A moment bootstrap for the spinless model with two repulsions on the face-centred cubic lattice at n = 1/2

Spinless fermions move on an infinite three-dimensional lattice. The bond vectors, in the lattice basis, are of two types:
  α: (1,0,0), (0,1,0), (0,0,1), (1,0,−1), (1,−1,0), (0,1,−1), with t = 1, V = 1
  β (farther pairs): (1,1,−1), (1,−1,1), (1,−1,−1), with t = 0, V = 0.5
Each site has 18 bonds.

  H = Σ_bonds [−t T_ij + V q_i q_j],

with T_ij = c†_i c_j + h.c. and q_i = n_i − ½. There are n = 1/2 fermions per site, and e is the ground-state energy per site. Which families of operators raise the lower bound on e most?

Bounds on e are rounded outwards (lower ones down, upper ones up), and a tiny safety margin can shift even round values. Gaps and percentages come from the rounded bounds.

For any operators O_a, the matrix ⟨O_a† O_b⟩ is positive semidefinite. The expectation values (moments) of a ground state averaged over the symmetries of H obey this. So the least energy of all symmetric moments that do, and that have the given density, is a lower bound, which a sum of squares certifies. Sites are named by position, so 100 is the site at (1,0,0). The equation of motion
  [c(111), H] = −[c(011) + c(012) + c(021) + c(101) + c(102) + c(110) + c(112) + c(120) + c(121) + c(201) + c(210) + c(211)] + 0.5 [q(002) + q(020) + q(022) + q(200) + q(202) + q(220)] c(111) + [q(011) + q(012) + q(021) + q(101) + q(102) + q(110) + q(112) + q(120) + q(121) + q(201) + q(210) + q(211)] c(111)
suggests which O to try.

Positive density matrices on single bonds, kept throughout, give e ≥ −7.8751. At that optimum the amplitudes g = ⟨c†_i c_j⟩ around a site have Σg² = 12 × 0.500² + 6 × 0.000² ≈ 3.000, above Pauli's limit ⟨n⟩(1 − ⟨n⟩) = 0.500 × 0.500 ≈ 0.250. Operators are taken from windows: those of radius 0 and 1, counted in bonds, around the sites 011 012 020 021 101 110 111 120 hold 8 and 56 sites. Taking as O every c_i and c†_i in the largest window gives −3.2890.

Upper bounds come from trial states. Uncorrelated sites, filled at random, have energy 0. A Hartree–Fock state with about equal densities on all sites gives e ≤ −1.3836. Separate rods holding 4/9 of the bonds, in matrix-product states of bond dimension 50, give e ≤ −1.0811. A gap is the distance from a lower bound to −1.3836, relative to the energy 1.3836 gained over the uncorrelated sites.

Each round now tries every remaining family and keeps the best. One-site operators fill the window of radius 1, and the others that of radius 0, which has 22 bonds. Here a pair i, j is a bond; a triple i, j, k is any three connected sites; l is two bonds from i. Adjoints are included. The 7-site ρ is the density matrix of the sites 001 002 010 011 100 101 110. Each entry is the rise of the rounded lower bound, in percent of the distance 1.9054 from −3.2890 to the upper bound, and 0 stands for anything under 0.05.
family | new moments at first | round 1 | round 2 | round 3
{n_i, c†_i c_j} | 70 | 81.7 | 0.1 | 0
c_i c_j | 14 | 56.4 | 0 | 0
q_i c_j | 95 | 86.4 | kept | kept
q_i q_j | 13 | 78.7 | 0 | 0
q_i q_j c_k | 578 | 81.2 | 0.2 | 0.2
c†_i c_l | 8 | 0 | 0 | 0
c_i c_l | 6 | 0 | 0 | 0
q_i c_l | 56 | 40.6 | 0.4 | kept
7-site ρ | 259 | 80.3 | 0 | 0
Most of what {n_i, c†_i c_j} offered in round 1 is also supplied by q_i c_j. Most of what q_i q_j c_k offered in round 1 is also supplied by q_i c_j.

In the ladder each row adds to those above it. The last columns are some uncertified means at one optimum. Sums and limits use their unrounded values.
added | moments | largest matrix | seconds for this solve alone | lower bound | gap | T_ij on α | q_i q_j on α | q_i q_j on β | Σg² | Pauli's limit
bonds only | 5 | 2 | <0.1 | −7.8751 | 469% | 1.000 | −0.250 | −0.250 | 3.000 | 0.250
c_i | 21 | 56 | <0.1 | −3.2890 | 138% | 0.236 | −0.250 | −0.250 | 0.193 | 0.250
q_i c_j | 116 | 100 | 0.3 | −1.6435 | 19% | 0.230 | −0.038 | −0.026 | 0.184 | 0.250
q_i c_l | 165 | 112 | 0.5 | −1.6368 | 18% | 0.229 | −0.034 | −0.037 | 0.184 | 0.250
q_i q_j c_k | 685 | 256 | 9 | −1.6337 | 18% | 0.229 | −0.034 | −0.036 | 0.184 | 0.250
all the others at once | 908 | 256 | 11 | −1.6336 | 18% | 0.229 | −0.034 | −0.036 | 0.184 | 0.250

From the bound −1.6337 after round 3, leaving out c_i costs 0.5773; q_i c_j costs 0.1008; q_i c_l costs 0.0061; q_i q_j c_k costs 0.0031.

The gap 0.2500 of the best bound splits among the terms of H by the difference of their uncertified means:
term | coefficient per site | mean in the bound | in the best trial state | part of the gap
T_ij on α bonds | −6 | 0.2294 | 0.2177 | 0.070
q_i q_j on α bonds | 6 | −0.0340 | −0.0118 | 0.133
q_i q_j on β bonds | 1.5 | −0.0357 | −0.0044 | 0.047

Result: −1.6336 ≤ e ≤ −1.3836, a gap of 18%.